Pairing of 14 active electrons in levels of a periodic 6×6 tight-binding lattice: quasi-spin bounds

Above four frozen levels, the model keeps five levels at ε = 0, 1, 2, 3, 4 (in model units), with room for Ω = 10, 4, 4, 4, 1 time-reversed pairs. All 14 electrons are paired (seniority 0). With p_j pairs in level j, and S₊ = Σ S_j₊ creating a pair in any state,
H = 2 p₂ + 4 p₃ + 6 p₄ + 8 p₅ − G S₊S₋, G = 0.08.
Bound the lowest energy E in this sector.

Bounds are rounded outwards (lower ones down, upper ones up), and the terms that go into them to the safe side. Gaps come from the printed numbers, unless stated otherwise.

The levels are quasi-spins 5, 2, 2, 2, 1/2, with S_j₊S_j₋ = p_j(Ω_j − p_j + 1). The Fermi sea p = (7, 0, 0, 0, 0) gives E ≤ 0 − 0.08·(7·4) = −2.24. The total quasi-spin is ≤ 23/2, so its Casimir gives S₊S₋ ≤ 7·17 = 119 and E ≥ 0 − 0.08·119 = −9.52. The state φ that attains 119 fills each level to 7/23, and has energy (7/23)·56 − 9.52 ≤ 7.524.

Schur complement. The state φ draws 7 of 23 places without replacement, so its energy variance is (7·16/22)·[288/23 − (56/23)²] ≤ 33.5673. Orthogonal to φ the quasi-spin is ≤ 21/2, so S₊S₋ ≤ 6·16 and H ≥ 0 − 0.08·96 = −7.68. With φ's energy rounded down, the lower root of (7.5234 − E)(−7.68 − E) = 33.5673 gives E ≥ −9.637.

Two-level pieces. Write H as a sum of four pieces, each with one step of the spectrum and a share of G, so that E is at least the sum of their minima. With q pairs above level k, a piece is tridiagonal in q, for two quasi-spins that Perron–Frobenius makes maximal.
k | piece | quasi-spins | q | lowest ≥
1 | 2 q − 0.05736 S₊S₋ | 5, 13/2 | 0 to 7 | −2.5703
2 | 2 q − 0.02248 S₊S₋ | 7, 9/2 | 0 to 7 | −1.3955
3 | 2 q − 0.00008 S₊S₋ | 9, 5/2 | 0 to 5 | −0.0068
4 | 2 q − 0.00008 S₊S₋ | 11, 1/2 | 0 to 1 | −0.0090
Piece 1 has diagonal (−1.60608, −0.46648, 0.90256, 2.50104, 4.32896, 6.38632, 8.67312, 11.18936) and off-diagonal −0.05736·(√364, √720, √990, √1120, √1080, √864, √490). Shifted by 2.5703, its pivots are 0.964, 0.862, 0.724, 0.572, 0.455, 1.15, 8.77, 14 > 0.
Piece 3 has diagonal (−0.00672, 1.99336, 3.99376, 5.99448, 7.99552, 9.99688) and off-diagonal −0.00008·(√420, √624, √630, √480, √240). Shifted by 0.0068, its pivots are 8.00×10⁻⁵, 1.97, 4.00, 6.00, 8.00, 10 > 0.
Piece 4 has diagonal (−0.00896, 1.99176) and off-diagonal −0.00008·(√112). Shifted by 0.0090, its pivots are 4.00×10⁻⁵, 2.0 > 0.
Summing all four, E ≥ −3.982.

Barta. No off-diagonal element of H is positive, so E is at least the least local energy Hψ/ψ of any ψ > 0. With the amplitude Π x_j^p_j on each placement of the 7 pairs, Hψ/ψ = Σ 2ε_j p_j − G[7 + (Σ p_j/x_j)(Σ (Ω_j − p_j) x_j)]. For x = 1, 0.325, 0.209, 0.145, 0.111, the five lowest of the 162 fillings p and the highest are
(0, 2, 0, 4, 1): 36 − 0.08·(7 + 42.7491·11.486) ≥ −3.842
(0, 4, 0, 3, 0): 26 − 0.08·(7 + 32.9974·11.092) ≥ −3.841
(0, 0, 2, 4, 1): 40 − 0.08·(7 + 46.1646·11.718) ≥ −3.837
(7, 0, 0, 0, 0): 0 − 0.08·(7 + 7·5.827) ≥ −3.824
(0, 1, 1, 4, 1): 38 − 0.08·(7 + 44.4569·11.602) ≥ −3.824
(4, 0, 0, 2, 1): 20 − 0.08·(7 + 26.8022·8.426) ≥ 1.373
So E ≥ −3.842.

Cauchy–Schwarz. With weights w = 0.6672, 0.1818, 0.0851, 0.0556, 0.0103 of sum 1, S₊S₋ ≤ Σ S_j₊S_j₋/w_j, so H ≥ Σ f_j(p_j) with convex f_j:
f₁ = −(0.08/0.6672) p(11 − p), increments −1.199, −0.959, −0.719, −0.480, …, 0.959
f₂ = 2 p − (0.08/0.1818) p(5 − p), increments 0.240, 1.120, 2.000, 2.880
f₃ = 4 p − (0.08/0.0851) p(5 − p), increments 0.240, 2.120, 4.000, 5.880
f₄ = 6 p − (0.08/0.0556) p(5 − p), increments 0.245, 3.122, 6.000, 8.878
f₅ = 8 p − (0.08/0.0103) p(2 − p), increments 0.233
The 7 smallest increments end at 0.233 (next: 0.240) and give p = (6, 0, 0, 0, 1), so E ≥ −3.5972 + 0 + 0 + 0 + 0.233 ≥ −3.365.

The projected BCS state (S₁₊ + 0.24 S₂₊ + 0.12 S₃₊ + 0.082 S₄₊ + 0.062 S₅₊)⁷|0⟩/7! has a squared norm of about 199, the t⁷ coefficient of (1 + t)¹⁰ (1 + 0.0576 t)⁴ (1 + 0.0144 t)⁴ (1 + 0.006724 t)⁴ (1 + 0.003844 t). It has ⟨p⟩ ≈ 6.54, 0.327, 0.0856, 0.0403, 0.00578 and, from unrounded values, Σ 2ε_j⟨p_j⟩ ≤ 1.28469 and ⟨S₊S₋⟩ ≥ 56.37883, so E ≤ 1.28469 − 0.08·56.37883 ≤ −3.2256. Barta's least and greatest local energies Hψ/ψ for a converged ψ > 0 (162 components, 20 ms) give −3.2305 ≤ E ≤ −3.2304, with ⟨p⟩ ≈ 6.54, 0.326, 0.0907, 0.0409, 0.00576. That upper bound is a gain of 0.9904 on the sea, of which this projected state misses 0.48%.

The column G = 0.08 gives the gap from each lower bound above to −3.2304, as a share of that gain. The other two use their own gains, and retuned, unrounded bounds.
method | G = 0.02 | G = 0.08 | G = 0.32 | time
Casimir | 3803% | 635% | 80% | <1 ms
Schur | 6727% | 647% | 51% | <1 ms
two-level pieces | 84% | 76% | 8.0% | 60 ms
Barta | 122% | 62% | 5.4% | 50 ms
Cauchy–Schwarz | 0.26% | 14% | 31% | 0.1 s